Replacing the long-range repulsion in 1,3,5-trivinylbenzene by a short-range lower bound

The molecule is C₁₂H₁₂, with the SMILES C=Cc1cc(C=C)cc(C=C)c1. Its 12 carbons, numbered in that order, have one π orbital each, and the 12 bonds are 1–2–…–7, 8–9–10–11, 3–12, 5–8 and 9–12. The Hamiltonian is H = −Σ tᵢⱼhᵢⱼ + U Σ nᵢ↑nᵢ↓ + Σ Vᵢⱼ(nᵢ − 1)(nⱼ − 1), where hᵢⱼ = Σσ (c†ᵢσ cⱼσ + h.c.) hops along a bond. The hopping tᵢⱼ is 2.6 eV on 1–2, 6–7 and 10–11, 2.2 eV on 2–3, 5–6 and 9–10, and 2.4 eV on the other bonds, with U = 11.13 eV. The geometry is idealized as flat, with bonds of 1.4 Å, regular rings, radial bonds from the rings and 120° angles in the chains; 1–2–3–4, 8–5–6–7 and 12–9–10–11 are trans. The last sum has each pair of atoms once. At r Å apart, Vᵢⱼ is the Mataga–Nishimoto form U/(1 + Ur/14.4) rounded to 0.01 eV, which at the shortest distances gives 5.35 eV at 1.40 Å, 3.87 eV at 2.425 Å and 3.52 eV at 2.80 Å.

E₀ is the lowest energy of this finite Pariser–Parr–Pople model with 12 π electrons. How much of the repulsion can a short-range model keep, while staying below it as an operator?

Bounds are rounded outwards (lower ones down, upper ones up), and the uniform repulsion W is rounded down. Errors come from the printed numbers.

Up to one-body terms the repulsion is ½Σᵢⱼ Vᵢⱼnᵢnⱼ, with Vᵢᵢ = U. Its rows for inequivalent atoms are:
atom 1: 11.13, 5.35, 3.87, 2.88, 2.34, 1.95, 1.87, 2.27, 2.62, 2.27, 1.87, 3.52
atom 2: 5.35, 11.13, 5.35, 3.87, 2.88, 2.34, 2.27, 2.62, 2.88, 2.34, 1.95, 3.87
atom 3: 3.87, 5.35, 11.13, 5.35, 3.87, 2.88, 2.62, 3.52, 3.87, 2.88, 2.34, 5.35
atom 4: 2.88, 3.87, 5.35, 11.13, 5.35, 3.87, 3.52, 3.87, 3.52, 2.62, 2.27, 3.87

Put xᵢ = nᵢ − 1, so that Σxᵢ = 0; all eigenvalues below are on such neutral vectors. If V − W is positive semidefinite on them, dropping ½x·(V − W)x can only lower the energy. This is Onsager's argument, and it leaves the repulsion W and a one-body potential. The simpler model's ground state, tried in the full H, also gives an upper bound. A uniform on-site W can be as large as V's least eigenvalue, 4.502 eV, whose charge pattern is (0.10, −0.17, 0.42, −0.34, 0.42, −0.17, 0.10, −0.34, 0.42, −0.17, 0.10, −0.34). With W = 4.5 eV, the dropped term's mean in H's numerical ground state is spread over V's eigenvectors as follows.

eigenvalue v | ⟨x²⟩ along it | ½(v − 4.5)⟨x²⟩
4.502 | 0.6357 | 0.001
4.890 (2 modes together) | 0.9928 | 0.194
5.622 | 0.4943 | 0.277
5.879 (2 modes together) | 0.8988 | 0.620
7.597 (2 modes together) | 0.4362 | 0.675
9.811 | 0.0919 | 0.244
14.203 (2 modes together) | 0.1302 | 0.632

A small semidefinite program then chooses, for each of three ranges, a W that is positive semidefinite on neutral vectors and makes that mean nearly least, and V − W ⪰ 0 is checked exactly after rounding. The table has one entry of each symmetry class where some W isn't 0.

atom or pair | V | W on-site | W up to one bond | W up to two bonds
1 | 11.13 | 5.43 | 7.08 | 7.43
2 | 11.13 | 5.37 | 6.58 | 7.12
3 | 11.13 | 2.85 | 6.07 | 7.09
4 | 11.13 | 5.97 | 6.12 | 6.74
1–2 | 5.35 | 0 | 1.31 | 1.60
2–3 | 5.35 | 0 | 0.86 | 1.75
3–4 | 5.35 | 0 | 0.87 | 1.42
3–12 | 5.35 | 0 | 0.87 | 1.27
1–3 | 3.87 | 0 | 0 | 0.63
2–4 | 3.87 | 0 | 0 | 0.48
2–12 | 3.87 | 0 | 0 | 0.10
3–5 | 3.87 | 0 | 0 | 0.26
4–8 | 3.87 | 0 | 0 | 0.15

Each interacting model's energy is certified by Barta's inequality in Lieb's cone of spin-reflection-positive states, in about 12 s. The best determinant found, which breaks spin symmetry with |n↑ − n↓| up to 0.56, gives −19.730 eV, which is 3.117 eV above the last row's upper bound. Errors are measured from that bound, as shares of this correlation energy.

W | largest eigenvalue of V − W | dropped term's mean in H's state | Σ⟨nᵢ↑nᵢ↓⟩ in the simpler model | E₀ ≥ | E₀ ≤ | lower bound's error
none (Hartree) | 14.20 | 10.922 | 3.00 | −37.291 | −19.227 | 463%
uniform on-site | 9.70 | 2.643 | 2.12 | −25.803 | −22.487 | 95%
on-site | 9.35 | 2.052 | 2.03 | −25.162 | −22.537 | 74%
up to one bond | 6.00 | 0.902 | 1.93 | −23.799 | −22.793 | 31%
up to two bonds | 4.42 | 0.434 | 1.88 | −23.301 | −22.825 | 15%
all of V | 0.00 | 0.000 | 1.84 | −22.848 | −22.847 | –

Cutting V off in the fluctuations x, while keeping the one-body potential, isn't safe. Taking U alone or U and the bonds' Vᵢⱼ as W leaves least eigenvalues of −6.63 and −8.00 eV in V − W, and gives energies of about −15.538 and −23.493 eV, the first of which is above E₀.